Saturation field of competing exchange on the bilayer kagome lattice, J = (1, −1)

Spins 1/2 sit on the infinite bilayer kagome lattice. Its 2D cell has six sites (A1 to A6), and A2(0,1) is A2 shifted by (0,1) cells. Each cell's 15 bonds form two symmetry classes:
class 1, J₁ = 1: A1–A2, A1–A2(0,1), A1–A3, A1–A3(−1,1), A2–A3, A2–A3(−1,0), A4–A5, A4–A5(−1,1), A4–A6, A4–A6(0,1), A5–A6, A5–A6(1,0) (in a layer, making separate nets)
class 2, J₂ = −1: A1–A4, A2–A6, A3–A5 (rungs, making dimers)
H = Σ J Sᵢ·Sⱼ − h Σ Sᶻᵢ counts each bond once, with ħ = 1. Bound h*, the least h at which the fully polarized state is a ground state.

Bounds are rounded outwards (lower ones down, upper ones up), and a tiny safety margin can shift even round values. Gaps come from the printed bounds.

Let p₁, p₂ average the singlet projector Π = 1/4 − S·S by class, and n average ν = 1/2 − Sᶻ. A cell's energy exceeds the polarized state's by −12p₁ + 3p₂ + 6hn. Since 0 ≤ Πᵢⱼ ≤ νᵢ + νⱼ, and the antiferromagnetic couplings sum to 4 at A1, h* ≤ 4.

Give a magnon, or one flipped spin, the amplitudes u = 1, 0, −1, 1, −1, 0 on A1, A2, A3, A4, A5, A6 in every cell. A bond's Π is then (Δu)²/2, and by class Σ(Δu)² is 8 × 1² + 4 × 2² = 24 and 0. So h* ≥ 24/(2 × 4) = 3.

A search for compact bound states of two, three or four magnons found none that beats one magnon.

Spread the coefficients of −12p₁ + 3p₂ + 6hn over a cluster to make an operator W, perhaps with added terms whose weights cancel over equivalent places. If W ≥ 0, then summing its symmetry copies shows that no state lies below the polarized one, so h* ≤ h. Here is one of 5 clusters tried with tuned weights, the best trade-off of bound and simplicity in its size range:
I, a class-1 triangle with one of its nine neighbours: A1, A2, A3, A6
The table has the best h at which a search by Newton's method certified each, to 0.001, with the number of free weights in brackets.
cluster | sites | equal weights | tuned weights | added pair terms | added three-site terms | gap relative to 3.000 | seconds
I | 4 | 4.001 | 3.001 (3) | 3.001 (5) | 3.001 (6) | 0.033% | 0.2

At h = 3.01, number the sites of I from 1 to 4 and share out these weights evenly:
Π, class 1, total −12: −8 over 1–2, 2–3; −4 over 1–3
Π, class 2, total 3: 3 over 2–4
ν, total 18.06: 12.06 over 1, 3; 6 over 2; 0 over 4
With 1 to 4 flipped spins, W's lowest levels are 0.0060, 0.38, 6.0, 18. Interval Cholesky factorization proves W ≥ 0.0059 outside the polarized state, where it vanishes, so h* ≤ 3.01. The table's 3.001 comes from a separate certificate at that h, with the weights tuned to seven decimals.

The best upper bound is the table's entry for I with tuned weights, whose certificate isn't printed. So 3.000 ≤ h* ≤ 3.001. The two sides are only 0.001 apart.